Temple and Schur bounds for Mn₃Fe₂ as a triangular bipyramid

Sites 1, 2, 3 are Mn²⁺ (s = 5/2); sites 4, 5 are Fe³⁺ (s = 5/2). H = Σ J Sᵢ·Sⱼ over 9 bonds (model values, cm⁻¹):
J = 24 on 1–4
J = 20 on 1–5, 2–4, 2–5, 3–4, 3–5
J = 1 on 1–2, 1–3, 2–3
Bound E(S), the lowest energy of total spin S, and find the ground state's spin.

Bounds are rounded outwards (lower ones down, upper ones up), and the squared elements w and the terms of Schur's sum are rounded up. Errors and differences come from the printed numbers.

With S(…) summing spins, H is H₀ = S₁·S₃ + S(1,3)·S₂ + 20 S(1,2,3)·S(4,5) plus V = 4 S₁·S₄. If S(1,3), S(1,2,3) and S(4,5) have spins a, b and c, H₀ has Kambe's levels ε = −9.5 b(b+1) − 10 c(c+1) + 10 S(S+1) − 13.125. Also 4 S₁·S₄ ≥ −4×(5/2)×(5/2 + 1) = −35.

By Weyl, a sector's nth level is at least its nth ε − 35; ρ is this bound for n = 2. Its first Kambe state has ⟨H⟩ = η ≥ E, where each bond of V adds J × projection factors × the dot product of the groups it joins. V's squared elements w to other states follow from 6j symbols, and only nonzero ones are listed. Temple gives E ≥ η − Σw/(ρ − η) if η < ρ. The Schur complement gives E ≥ L if L < ρ and Σ w/(ε − 35 − L) ≤ η − L.

S = 5/2, 111 multiplets: (a, b, c) = (5, 15/2, 5) at ε = −831.25, (4, 13/2, 5) at −688.75, (5, 13/2, 5) at −688.75, (4, 13/2, 4) at −588.75, …
  η = −831.25 + 4×(1/3)×(1/2)×(−85/2) = −10315/12, between −859.5834 and −859.5833, and ρ = −723.75.
  To (4, 13/2, 5) at −688.75: w = 4²×25/42 < 9.524
  To (5, 13/2, 5) at −688.75: w = 4²×25/126 < 3.175
  To (4, 13/2, 4) at −588.75: w = 4²×25/14 < 28.58
  To (5, 13/2, 4) at −588.75: w = 4²×25/42 < 9.524
  Temple: E ≥ −859.5834 − 50.803/135.8333 ≥ −859.958.
  Schur: L = −859.839 works, as 9.524/136.089 + 3.175/136.089 + 28.58/236.089 + 9.524/236.089 ≤ 0.07 + 0.0234 + 0.1211 + 0.0404 = 0.2549 ≤ 0.2556.

S = 7/2, 120 multiplets: (a, b, c) = (5, 15/2, 5) at ε = −761.25, (5, 15/2, 4) at −661.25, (4, 13/2, 5) at −618.75, (5, 13/2, 5) at −618.75, …
  η = −761.25 + 4×(1/3)×(1/2)×(−39) = −787.25, and ρ = −696.25.
  To (5, 15/2, 4) at −661.25: w = 4²×119/144 < 13.23
  To (4, 13/2, 5) at −618.75: w = 4²×153/112 < 21.86
  To (5, 13/2, 5) at −618.75: w = 4²×51/112 < 7.286
  To (4, 13/2, 4) at −518.75: w = 4²×34/21 < 25.91
  To (5, 13/2, 4) at −518.75: w = 4²×34/63 < 8.635
  Temple: E ≥ −787.25 − 76.921/91 ≥ −788.096.
  Schur: L = −787.76 works, as 13.23/91.51 + 21.86/134.01 + 7.286/134.01 + 25.91/234.01 + 8.635/234.01 ≤ 0.1446 + 0.1632 + 0.0544 + 0.1108 + 0.037 = 0.51 ≤ 0.51.

Diagonalization certifies −859.814836 ≤ E(5/2) ≤ −859.814835. Errors from that upper end, relative to η − E ≈ −859.5833 + 859.814835 = 0.231535, with Schur and Ritz keeping the lowest Kambe states exactly:
  Weyl: ≥ −866.25 (2779%)
  Temple: ≥ −859.958 (62%)
  1 state: ≥ −859.839 (10%), ≤ −859.5833 (100%)
  3 states: ≥ −859.826 (4.8%), ≤ −859.667 (64%)
  5 states: ≥ −859.814871 (0.016%), ≤ −859.81439 (0.19%)
  11 states: ≥ −859.814846 (<0.01%), ≤ −859.81468 (0.067%)
Second-order perturbation theory, −859.5833 − 9.524/142.5 − 3.175/142.5 − 28.58/242.5 − 9.524/242.5 ≈ −859.830, is too low by 6.5% of η − E.

For other spins Weyl gives E(3/2) ≥ −773.75 from (4, 13/2, 5), E(9/2) ≥ −706.25 from (5, 15/2, 5), E(1/2) ≥ −680.25 from (3, 11/2, 5), and no less for the rest. So S = 5/2 is lowest, by between −787.76 + 859.814835 = 72.054835 and −787.25 + 859.814836 = 72.564836 cm⁻¹.